Two protons and four neutrons in the 0g9/2 shell with a Gaussian force: bounds on the lowest I = 0, T = 1 level

Two protons and four neutrons occupy one j = 9/2 orbit, a finite basis of 20 states, as in the simplest model of ⁸⁶Mo on a ⁸⁰Zr core. In MeV,
H = −2 n₀ − 1.53 n₁ − 1.62 n₂ − 1.55 n₃ − 1.08 n₄ − 1.57 n₅ − 0.67 n₆ − 1.79 n₇ − 0.34 n₈ − 3.09 n₉,
where n_J counts the pairs of angular momentum J = 0, …, 9 (isospin 1 for even J, 0 for odd). The pair energies come, scaled and rounded, from an attraction ∝ exp(−r²/μ²) that acts only in even partial waves, with μ = 2 in units of the oscillator length. Bound E, the lowest of the nine levels with total spin I = 0 and isospin T = 1.

Bounds are rounded outwards (lower ones down, upper ones up), and the certificate's collected terms down. Gaps and percentages come from the printed numbers.

⟨H⟩ depends only on the mean n_J ≥ 0, so minimizing it under any conditions that every state obeys bounds E from below. There are 6·5/2 = 15 pairs, so E ≥ 15·(−3.09) = −46.35. Written as a sum over pairs, T² fixes Y = n₀ + n₂ + n₄ + n₆ + n₈ at T(T + 1)/2 + 3·6·4/8 = 10. Likewise I² fixes X = 2 n₁ + 6 n₂ + 12 n₃ + 20 n₄ + 30 n₅ + 42 n₆ + 56 n₇ + 72 n₈ + 90 n₉ at I(I + 1) + 6·4·j(j + 1) = 594. These sum rules give −32.13, at n₀ = 8, n₈ = 2 and n₉ = 5.

The square of the rank-k multipole operator (k = 2, …, 9) can't be negative. Recoupled into pairs, it is G_k = 6 + 2 Σ R_k(J) n_J ≥ 0, with R_k(J) = −10(−1)^J{9/2 9/2 J; 9/2 9/2 k} (a 6j symbol). The isovector one (k ≥ 1) is G′_k = 18 + 2 (Σ_(J even) − 3 Σ_(J odd)) R_k(J) n_J ≥ 0. The SO(5) quasi-spin Casimir gives n₀ = [(6 − v)(20 − v)/4 + t(t + 1) − 2]/10 at seniority v and reduced isospin t. State counting allows (v, t) = (0, 0), (4, 2), (4, 0) and (6, 1), with n₀ = 14/5, 6/5, 3/5 and 0, so n₀ ≤ 14/5.

Of these 18 inequalities the minimum violates eight. Each step imposes the violated one that raises the bound most. Only the closest runners-up are named, and bounds come from the unrounded minima.
1. G′₁ = 18 − (198 n₀ − 570 n₁ + 174 n₂ − 450 n₃ + 118 n₄ − 234 n₅ + 30 n₆ + 78 n₇ − 90 n₈ + 486 n₉)/99 is −20.7 there. Imposing G′₁ ≥ 0 gives E ≥ −26.90, at n₀ = 199/32, n₁ ≈ 1.457, n₈ = 121/32 and n₉ ≈ 3.543. In its place, G₉ (which was −10) would give −28.47, G₃ (which was −9.0) would give −30.50 and G′₃ (which was −8.8) would give −30.54.
2. G₃ = 6 − (6006 n₀ + 4550 n₁ + 2093 n₂ − 555 n₃ − 2429 n₄ − 2709 n₅ − 1120 n₆ + 1568 n₇ + 2940 n₈ − 1764 n₉)/3003 is −10.3 there. Imposing G₃ ≥ 0 gives E ≥ −25.22, at n₀ ≈ 3.97, n₃ ≈ 1.64, n₄ ≈ 3.11, n₈ ≈ 2.92 and n₉ ≈ 3.36. In its place, G₉ (which was −4.1) would give −25.58, n₀ ≤ 14/5 would give −26.00 and G₅ (which was −9.1) would give −26.01.
3. G₉ = 6 − (92378 n₀ − 75582 n₁ + 50388 n₂ − 27132 n₃ + 11628 n₄ − 3876 n₅ + 969 n₆ − 171 n₇ + 19 n₈ − n₉)/46189 is −1.76 there. Imposing G₉ ≥ 0 gives E ≥ −25.09, at n₀ ≈ 3.496, n₁ ≈ 1.004, n₃ ≈ 0.5121, n₄ ≈ 3.769, n₈ ≈ 2.734 and n₉ ≈ 3.484. In its place, n₀ ≤ 14/5 would give −25.18.
4. G₇ = 6 − (43758 n₀ − 5746 n₁ − 21216 n₂ + 11424 n₃ + 11288 n₄ − 19176 n₅ + 12597 n₆ − 4603 n₇ + 927 n₈ − 81 n₉)/21879 is −3.04 there. Imposing G₇ ≥ 0 gives E ≥ −25.08, at n₀ ≈ 2.78, n₁ ≈ 0.872, n₂ ≈ 1.38, n₃ ≈ 0.660, n₄ ≈ 3.02, n₈ ≈ 2.83 and n₉ ≈ 3.47. In its place, n₀ ≤ 14/5 would give −25.08.
Now all 18 hold. For a certificate, subtract the conditions with rounded multipliers, collect terms, and give all 15 pairs the lowest coefficient:
H ≥ H − 0.2415 G′₁ − 0.1489 G₃ − 0.0664 G₉ − 0.003928 G₇ − 1.745 (Y − 10) − 0.009235 (X − 594)
≥ 17.2732 − 2.8236 n₀ − 2.8231 n₁ − 2.8236 n₂ − 2.8231 n₃ − 2.8236 n₄ − 2.5613 n₅ − 2.7816 n₆ − 2.0403 n₇ − 2.8235 n₈ − 2.8231 n₉
≥ 17.2732 − 15·2.8236 ≥ −25.09. The unrounded certificate, which isn't printed, proves the stronger −25.08.
Leaving out one group at a time, the linear program falls to −28.43 without the G′_k and to −26.00 without the odd-rank G_k, and can spare seniority or the even-rank G_k.

Trial states in this sector bound E from above. The one of seniority 0, with n_J ≈ 2.80, 0.27, 0.82, 0.64, 1.47, 1.00, 2.13, 1.36, 2.78, 1.73, gives E ≤ −21.63. One of greatest G₂, with n_J ≈ 1.31, 0.71, 2.76, 1.04, 2.42, 0.23, 0.52, 0.03, 3.00, 2.99, gives E ≤ −23.41. The best I = 0, T = 1 vector in 606 determinants (20 ms), with n_J ≈ 1.59, 0.70, 2.51, 0.98, 2.26, 0.29, 0.69, 0.09, 2.95, 2.95, gives E ≤ −23.45. The best vector's excess of 1.64 MeV over −25.09 comes from the certificate's terms (multiplier times value in the unrounded state), led by 0.2415·4.78 for G′₁ (70%), 0.1489·1.32 for G₃ (12%), 0.0664·1.24 for G₉ (5%), 0.2623·0.287 for n₅ (5%) and 0.7833·0.0907 for n₇ (4%).

For O of the form a†a†a† (T1) or a†a†a (T2), the three-body terms of O†O + OO† ≥ 0 cancel, which leaves 49 matrix conditions on the n_J, of size ≤ 10. Step 4 violates 16, above all T2 at rank 11/2 and isospin 1/2. That one implies −54 n₀ + 136 n₁ + 82 n₃ − 9 n₄ + 96 n₅ + 5 n₆ + 33 n₇ + 29 n₈ − 48 n₉ ≥ 0, where step 4 has −89, and this cut alone gives −25.06. With all 49, a minimum (uncertified) has n_J ≈ 1.29, 0.69, 3.29, 1.11, 2.06, 0.00, 0.39, 0.00, 2.97, 3.20.
conditions | E ≥ | gap | time
sum rules | −32.13 | 171% | <1 ms
linear program | −25.08 | 32% | 2 ms
+ T1 | −25.08 | 32% | 20 ms
+ T2 | −24.07 | 12% | 50 ms
Gaps to the upper bound are shares of the 5.07 MeV of binding below −18.38, the mean energy of all T = 1 states. So −24.07 ≤ E ≤ −23.45 MeV, with the lower bound from the T2 row, whose own certificate isn't printed.

Nearby spins have these numbers of levels, two lower bounds and upper bound.
I | levels | linear program | + T1, T2 | E ≤
0 | 9 | −25.08 | −24.07 | −23.45
1 | 10 | −25.03 | −23.99 | −21.81
2 | 27 | −25.01 | −24.04 | −23.27
3 | 26 | −24.95 | −24.00 | −21.99
4 | 39 | −24.88 | −23.94 | −22.94
5 | 35 | −24.78 | −23.85 | −21.79
6 | 44 | −24.68 | −23.75 | −22.50
7 | 37 | −24.54 | −23.61 | −21.72
The lowest T = 1 level lies at or below −23.45. Run on all 21 possible spins, listed or not, the linear program leaves I ≤ 12 for it, the least bound among the rest being −23.29 at I = 13. Adding T1 and T2 leaves I ≤ 7, the least bound among the rest being −23.43 at I = 8.